The spectral gap from a supersymmetric partner

(a) On the line let W = −(1/4) tanh³x + 4 tanh x and H₋ = −d²/dx² + W² − W′. Bound the gap Δ above its ground state.
(b) As in (a), with W = −(1/2) tanh³x + 4 tanh x.
(c) As in (a), with W = −(3/2) tanh³x + 4 tanh x.

Bounds are rounded outwards (lower ones down, upper ones up). Percentages come from the rounded numbers as printed.

(a) With Q = d/dx + W, H₋ = Q†Q annihilates the normalizable exp(−∫W). QQ† has the same spectrum without that zero, so Δ is the lowest level of H = QQ† = −d²/dx² + V, with V = W² + W′. Put t = tanh x ∈ (−1, 1), so that t′ = 1 − t² and V = t⁶/16 − 5t⁴/4 + 45t²/4 + 4, which tends to 225/16 on the left and 225/16 on the right.

The Bakry–Émery bound Δ ≥ inf 2W′ says nothing, as 2W′ = 3t⁴/2 − 19t²/2 + 8 gets down to 0.

For real w(x), integrating ‖ψ′ + wψ‖² by parts gives H = A†A + U, with A = d/dx + w and U = V + w′ − w². As A†A ≥ 0, Δ ≥ inf U, and a number lies under U if the difference can be written with no negative term.

With w = at, U = t⁶/16 − 5t⁴/4 + (−a² − a + 45/4)t² + a + 4, and inf U is largest near a = 2.71. For w = 27t/10,
  w′ = 27/10 − 27t²/10 and w² = 729t²/100
  U = t⁶/16 − 5t⁴/4 + 63t²/50 + 67/10
  U − 67/10 = t⁶/16 − 5t⁴/4 + 63t²/50 = t²(1 − t²)(19/16 − t²/16) + 29t²/400 ≥ 0
so Δ ≥ 67/10 = 6.7.

No orthogonality is needed for an upper bound on the partner. Take ψ = φ = (sech x)^(11/4), so that ψ′/φ = −11t/4. Averaging over the normalized φ², (n + 11/2)⟨tⁿ⁺¹⟩ = n⟨tⁿ⁻¹⟩, so ⟨t²⟩ = 2/13, ⟨t⁴⟩ = 12/221 and ⟨t⁶⟩ = 40/1547. Then
  kinetic = ⟨121t²/16⟩ = 121/104
  potential = ⟨t⁶/16 − 5t⁴/4 + 45t²/4 + 4⟩ = 5/3094 − 15/221 + 45/26 + 4 = 8763/1547
and Δ ≤ 121/104 + 8763/1547 = 84503/12376 < 6.8280.

So 6.7000 ≤ Δ ≤ 6.8280, a gap of 1.9% of Δ itself. Numerically (uncertified) Δ ≈ 6.82772. On the same scale the lower bound misses it by 1.9%, and the upper by 0.0041%.

(b) Put t = tanh x ∈ (−1, 1), so that t′ = 1 − t² and V = t⁶/4 − 5t⁴/2 + 21t²/2 + 4, which tends to 49/4 on the left and 49/4 on the right.

The Bakry–Émery bound Δ ≥ inf 2W′ says nothing, as 2W′ = 3t⁴ − 11t² + 8 gets down to 0.

With w = at, U = t⁶/4 − 5t⁴/2 + (−a² − a + 21/2)t² + a + 4, and inf U is largest near a = 2.42. For w = 12t/5,
  w′ = 12/5 − 12t²/5 and w² = 144t²/25
  U = t⁶/4 − 5t⁴/2 + 117t²/50 + 32/5
  U − 32/5 = t⁶/4 − 5t⁴/2 + 117t²/50 = t²(1 − t²)(9/4 − t²/4) + 9t²/100 ≥ 0
so Δ ≥ 32/5 = 6.4.

Take ψ = φ = (sech x)^(5/2), so that ψ′/φ = −5t/2. Averaging over the normalized φ², (n + 5)⟨tⁿ⁺¹⟩ = n⟨tⁿ⁻¹⟩, so ⟨t²⟩ = 1/6, ⟨t⁴⟩ = 1/16 and ⟨t⁶⟩ = 1/32. Then
  kinetic = ⟨25t²/4⟩ = 25/24
  potential = ⟨t⁶/4 − 5t⁴/2 + 21t²/2 + 4⟩ = 1/128 − 5/32 + 7/4 + 4 = 717/128
and Δ ≤ 25/24 + 717/128 = 2551/384 < 6.6433.

So 6.4000 ≤ Δ ≤ 6.6433, a gap of 3.7% of Δ itself. Numerically (uncertified) Δ ≈ 6.64241. On the same scale the lower bound misses it by 3.6%, and the upper by 0.013%.

(c) Put t = tanh x ∈ (−1, 1), so that t′ = 1 − t² and V = 9t⁶/4 − 15t⁴/2 + 15t²/2 + 4, which tends to 25/4 on the left and 25/4 on the right.

The Bakry–Émery bound Δ ≥ inf 2W′ says nothing, as 2W′ = 9t⁴ − 17t² + 8 gets down to about −0.028.

With w = at, U = 9t⁶/4 − 15t⁴/2 + (−a² − a + 15/2)t² + a + 4, and inf U is largest near a = 1.08. For w = t,
  w′ = 1 − t² and w² = t²
  U = 9t⁶/4 − 15t⁴/2 + 11t²/2 + 5
  U − 5 = 9t⁶/4 − 15t⁴/2 + 11t²/2 = t²(1 − t²)(21/4 − 9t²/4) + t²/4 ≥ 0
so Δ ≥ 5.

With w = bt³ + at, U = (9/4 − b²)t⁶ − (2ab + 3b + 15/2)t⁴ + (−a² − a + 3b + 15/2)t² + a + 4, and inf U is largest near a = 1.60 and b = −0.953. For w = 8t/5 − t³,
  w′ = 3t⁴ − 23t²/5 + 8/5 and w² = t⁶ − 16t⁴/5 + 64t²/25
  U = 5t⁶/4 − 13t⁴/10 + 17t²/50 + 28/5
  U − 28/5 = 5t⁶/4 − 13t⁴/10 + 17t²/50 = (5/4)t²(t² − 13/25)² + t²/500 ≥ 0
so Δ ≥ 28/5 = 5.6.

Take ψ = φ = sech x, so that ψ′/φ = −t. Averaging over the normalized φ², (n + 2)⟨tⁿ⁺¹⟩ = n⟨tⁿ⁻¹⟩, so ⟨t²⟩ = 1/3, ⟨t⁴⟩ = 1/5 and ⟨t⁶⟩ = 1/7. Then
  kinetic = ⟨t²⟩ = 1/3
  potential = ⟨9t⁶/4 − 15t⁴/2 + 15t²/2 + 4⟩ = 9/28 − 3/2 + 5/2 + 4 = 149/28
and Δ ≤ 1/3 + 149/28 = 475/84 < 5.655.

So 5.600 ≤ Δ ≤ 5.655, a gap of 0.98% of Δ itself. Numerically (uncertified) Δ ≈ 5.6365. On the same scale the lower bounds 5.000 and 5.600 miss it by 11% and 0.65%, and the upper by 0.33%.